Zero-point isotope shift between ³⁹K³¹P and ⁴¹K³¹P

The ³Σ⁻ state of ³⁹K³¹P, not rotating and with electron spin ignored, is modelled in cm⁻¹ on the whole line by

H = −1.18205 d²/dx² + V, V = 9680y² + 600y³ + 600y⁴ − 200y⁵, y = 1 − e⁻ˣ < 1.

Here x = 1.1(r − 3.056) for a bond length r in Å, and the reduced mass 17.2562 u gives the kinetic coefficient K = 1.18205. V was fitted to CCSD(T)/def2-TZVPP energies from 2.72 to 3.61 Å (rms error 1 cm⁻¹ about its unrounded minimum) and made to keep a single well outside that range; the rounded numbers define H.

For ⁴¹K³¹P (reduced mass 17.6372 u) V is the same and K = 1.15652. With E(K) the lowest eigenvalue, bound Δ = E(1.18205) − E(1.15652), and the rms spread of r in ³⁹K³¹P. All claims are about this model, not about experiment.

Bounds, including derived ones and any figure marked "at least", are rounded outwards (lower ones down, upper ones up). Percentages of Δ come from the printed bounds, and ⟨V⟩ is the printed upper bound less the kinetic energy.

Sturm's theorem gives V ≥ 9560(y + 0.00025)² − 0.045, a Morse curve, so at each K used below

E(K) ≥ 1.00025√(9560K) − K/4 − 0.045.

This is 105.989 for ³⁹K³¹P and 104.841 for ⁴¹K³¹P. The state exp(−px − be⁻ˣ) has kinetic energy Kp/2. For ³⁹K³¹P, p = 90.15 and b = 90.6 give 53.28090 and ⟨V⟩ ≈ 53.46277, so E ≤ 106.74367, with energy variance 0.3423. For ⁴¹K³¹P, p = 91.15 and b = 91.6 give 52.70840 and ⟨V⟩ ≈ 52.87867, so E ≤ 105.58707, with energy variance 0.3338. From V ≥ 9580(y + 0.0007)² − 1, the next levels are at least 315.8 and 312.3. Temple's inequality subtracts 0.3423/209.06 and 0.3338/206.71, leaving the lower bounds 106.74203 and 105.58545.

Subtracting gives 0.4 ≤ Δ ≤ 2.0 with the Morse bound. But H is linear in K, so E(K) is concave, and the slope Δ/0.02553 lies between those of chords reaching a distance h further out on either side, to fictitious masses. Errors in E are then multiplied by 0.02553/h, while curvature costs more as h grows. With h = 0.2, the Morse formula gives E(1.38205) ≥ 114.583 and E(0.95652) ≥ 95.365, so

(114.583 − 106.74367)/0.2 ≤ Δ/0.02553 ≤ (105.58707 − 95.365)/0.2, or 1.00 ≤ Δ ≤ 1.31.

The table repeats this with three grades of bound on E, each also calculated at the fictitious masses. The last multiplies the trial state by a sextic in y (5 ms per mass), which gives [106.7431155, 106.7431156] and [105.5865198, 105.5865199] for the two real ones.

Δ from | Morse | Temple | Temple, 7 functions
subtraction | [0.4, 2.0] | [1.1549, 1.1583] | [1.1565956, 1.1565958]
h = 0.6 | [0.99, 1.40] | [1.03, 1.38] | [1.03, 1.38]
h = 0.2 | [1.00, 1.31] | [1.10, 1.22] | [1.10, 1.22]
h = 0.05 | [0.74, 1.55] | [1.137, 1.177] | [1.138, 1.176]
h = 0.01 | [−0.8, 3.1] | [1.143, 1.170] | [1.147, 1.166]
h = 0.002 | [−9, 11] | [1.129, 1.184] | [1.149, 1.164]

With the Morse bound, chords at h = 0.2 narrow the width from 138% of Δ to 27%. With Temple's, subtraction (0.29% of Δ) beats the best chords (2.3%, at h = 0.01). With 7 functions, subtraction (1.7×10⁻⁵% of Δ) beats the best chords (1.3%, at h = 0.002). The table's best ends give 1.1565956 ≤ Δ ≤ 1.1565958 cm⁻¹. The harmonic rule √9680·(√1.18205 − √1.15652) = 1.16146 is too high by at least 0.0048; less the Morse term 0.02553/4 it is 1.15508, too low by at least 0.0015.

The slope dE/dK is ⟨−d²/dx²⟩. Chords to K = 1.18205 ± 0.001, with 11 functions, put it between 45.0468 and 45.066, so Heisenberg's inequality gives Var x ≥ 1/(4·45.066). In the other direction, the sum rule Σₙ(Eₙ − E₀)|x₀ₙ|² = 1.18205 gives Var x ≤ 1.18205/(E₁ − E₀). From V ≥ 9600(y + 0.001)² − 2, E₂ ≥ 523, and Lehmann's method with 10 functions proves E₁ − E₀ ≥ 211.99. Dividing by the scale 1.1 Å⁻¹, the rms spread of r in ³⁹K³¹P lies in [6.770, 6.789] pm. A grid solution has 6.780 pm, with 0.49% of the sum rule beyond n = 1 (both uncertified). The harmonic value 6.7574 pm is too low by at least 0.012 pm.

Gaps and ratios use the printed bounds unless stated. Intermediate decimals and uncertified values are each rounded from full precision.